Lehmann's bounds on three ¹Ag levels of Li₂H₂⁶⁺ (trans chain, R = 1.25 bohr)

Two electrons move in the continuum around fixed nuclei: Li(1), H(1), H(2) and Li(2) form a chain with bonds R, bond angles of 120° and a dihedral angle of 180°, where R = 1.25. In atomic units Ĥ = h₁ + h₂ + 1/r₁₂, with h = −∇²/2 − 3/r_Li(1) − 1/r_H(1) − 1/r_H(2) − 3/r_Li(2). Energies omit the nuclear repulsion, 1/1.25 + 2·3/1.25 + 2·3/2.165 + 9/3.307 ≈ 11.093. The point group is C2h, with Li(1) at (1.25, 1.08, 0), H(1) at (0.63, 0, 0), H(2) at (−0.63, 0, 0) and Li(2) at (−1.25, −1.08, 0). In the sector ¹Ag (totally symmetric), the levels are E₀ ≤ E₁ ≤ …, with each multiplet counted once. Enclose the lowest few together.

Energy bounds are rounded outwards (lower ones and ρ down, upper ones up), and certified gaps are rounded up. Heights above E₀ and their percentages come from the printed bounds.

The states of h below −1.6 are counted by the eigenvalues above 1 of its Birman–Schwinger kernel. Expanding that in 2024 Sturmians, with a bound on the rest, shows that eigenvalue number 25 is at most 0.982, so there are only 24: 9×ag + 8×bu + 4×au + 3×bg. Gaussian orbitals |i⟩ approximate those, and 4×bu + 2×au + 3×ag + bg more allow for correlation. Bounds on their residuals prove h ≥ Σ eᵢ|i⟩⟨i| − 1.6(1 − P), where P projects on all 34. These are the main ones used below, with their radius about the centre of charge, their mean inverse distance from each kind of centre (which shows where they sit) and their e:

orbital | √⟨r²⟩ | ⟨1/r_Li(1)⟩ | ⟨1/r_H(1)⟩ | e
1ag | 1.68 | 1.61 | 0.68 | −6.726
1bu | 1.69 | 1.64 | 0.66 | −6.702
2ag | 1.11 | 0.72 | 1.22 | −4.608
2bu | 1.50 | 0.64 | 1.00 | −3.599
3bu | 1.7 | 0.70 | 0.76 | −3.159
3ag | 2.0 | 0.62 | 0.60 | −2.998
4ag | 2.4 | 0.52 | 0.51 | −2.758

Without repulsion a configuration has its bare energy, the sum of its e. A state with an electron outside P is only known to lie above −6.726 − 1.6 = −8.326, a ceiling on every bound from these orbitals. Bazley's projection restores part of the repulsion: by Cauchy–Schwarz, 1/r₁₂ is at least the operator that is (Q r₁₂ Q)⁻¹ on a set Q of configurations and 0 elsewhere, so that replacement lowers every level.

Alone in Q, a configuration is lifted by 1/⟨r₁₂⟩, which is less than its true ⟨1/r₁₂⟩, while the others stay at their bare energies. The lowest few are:

sector | configuration | bare | ⟨r₁₂⟩ | bare + 1/⟨r₁₂⟩ | ⟨1/r₁₂⟩
¹Ag | (1ag)² | −6.726 − 6.726 = −13.452 | 1.981 | −12.95 | 1.06
¹Ag | (1bu)² | −6.702 − 6.702 = −13.404 | 1.993 | −12.90 | 1.09
¹Ag | 1ag 2ag | −6.726 − 4.608 = −11.334 | 1.829 | −10.79 | 0.749
¹Ag | 1bu 2bu | −6.702 − 3.599 = −10.301 | 2.063 | −9.82 | 0.666
¹Ag | 1bu 3bu | −6.702 − 3.159 = −9.861 | 2.106 | −9.39 | 0.717
¹Ag | 1ag 3ag | −6.726 − 2.998 = −9.724 | 2.318 | −9.29 | 0.646
¹Ag | 1ag 4ag | −6.726 − 2.758 = −9.484 | 2.701 | −9.11 | 0.514

That projection supplies a ρ ≤ Eₙ. Take the lowest n Ritz functions ψ of K correlated Gaussians, with upper bounds λ and residuals r = (Ĥ − λ)ψ. If their matrix of (Ĥ − x)(Ĥ − ρ) has k negative eigenvalues, then at least k levels lie between x and ρ, so Eₙ₋ₖ > x. That is Lehmann's bound. Even with half its kinetic energy, h is certified to stay above −14. So with T the electrons' kinetic energy and any s > 0, Ĥ + c ≥ (T + s)/2 for c = 28 + s/2. Dividing the product by Ĥ + c gives a weighted bound, in which (ρ + c)μ takes the place of ‖r‖² when x is near λ, for a certified μ ≥ 2⟨r|(T + s)⁻¹|r⟩. For comparison, "one by one" estimates the gap from applying that to single functions from the top down, each taking as its ρ the better of the result for the level above and Bazley's bound on it.

¹Ag has 12·13/2 (ag⊗ag) + 12·13/2 (bu⊗bu) + 6·7/2 (au⊗au) + 4·5/2 (bg⊗bg) = 187 configurations. With Q made from the lowest orbitals:

orbitals | size of Q | E₀ ≥ | E₁ ≥ | E₂ ≥ | E₃ ≥
1 | 1 | −13.404 | −12.948 | −11.334 | −10.301
2 | 2 | −13.119 | −12.097 | −11.334 | −10.301
3 | 4 | −13.115 | −12.076 | −10.743 | −10.301
4 | 6 | −13.115 | −12.070 | −10.730 | −9.861
6 | 10 | −13.114 | −12.061 | −10.704 | −9.775
9 | 18 | −13.113 | −12.051 | −10.701 | −9.771
13 | 38 | −13.113 | −12.027 | −10.696 | −9.768
24 | 97 | −13.112 | −12.016 | −10.691 | −9.758
29 | 135 | −13.112 | −11.987 | −10.688 | −9.755
34 | 187 | −13.111 | −11.912 | −10.672 | −9.745

Take n = 3, ρ = −9.745, s = 10 and c = 33. In brackets is each Ritz value's gap to its weighted lower bound, with both rounded outwards:

K | λ₀ | λ₁ | λ₂ | seconds
12 | −13.062 (1.047) | −11.693 (2.008) | −10.531 (2.608) | 0.3
24 | −13.097 (0.123) | −11.758 (0.297) | −10.603 (1.098) | 0.8
48 | −13.1044 (0.0172) | −11.768 (0.071) | −10.627 (0.179) | 2.5
96 | −13.1055 (0.0031) | −11.7711 (0.0079) | −10.630 (0.026) | 8.1
192 | −13.10568 (0.00032) | −11.77137 (0.00082) | −10.6312 (0.0031) | 28
384 | −13.105701 (0.000047) | −11.771397 (0.000097) | −10.63131 (0.00041) | 120

At K = 384, the certified gaps compare with the estimates from the matrix's diagonal alone:

level | ‖r‖²/(ρ − λ) | unweighted gap | μ(ρ + c)/(ρ − λ) | weighted gap | one by one
E₀ | 0.421/3.360701 ≈ 0.13 | 0.13 | 6.61×10⁻⁶·23.255/3.360701 ≈ 4.6×10⁻⁵ | 0.000047 | 0.00011
E₁ | 0.477/2.026397 ≈ 0.24 | 0.24 | 8.39×10⁻⁶·23.255/2.026397 ≈ 9.6×10⁻⁵ | 0.000097 | 0.00016
E₂ | 0.455/0.88631 ≈ 0.51 | 0.52 | 1.52×10⁻⁵·23.255/0.88631 ≈ 0.00040 | 0.00041 | 0.00040

level | leading configurations (uncertified) | best enclosure | height above E₀
E₀ | (1ag)² 52%, (1bu)² 47% | [−13.105748, −13.105701] | —
E₁ | (1bu)² 48%, (1ag)² 45% | [−11.771494, −11.771397] | [1.334207, 1.334351] (±0.0054%)
E₂ | 1ag 2ag 90% | [−10.63172, −10.63131] | [2.473981, 2.474438] (±0.0092%)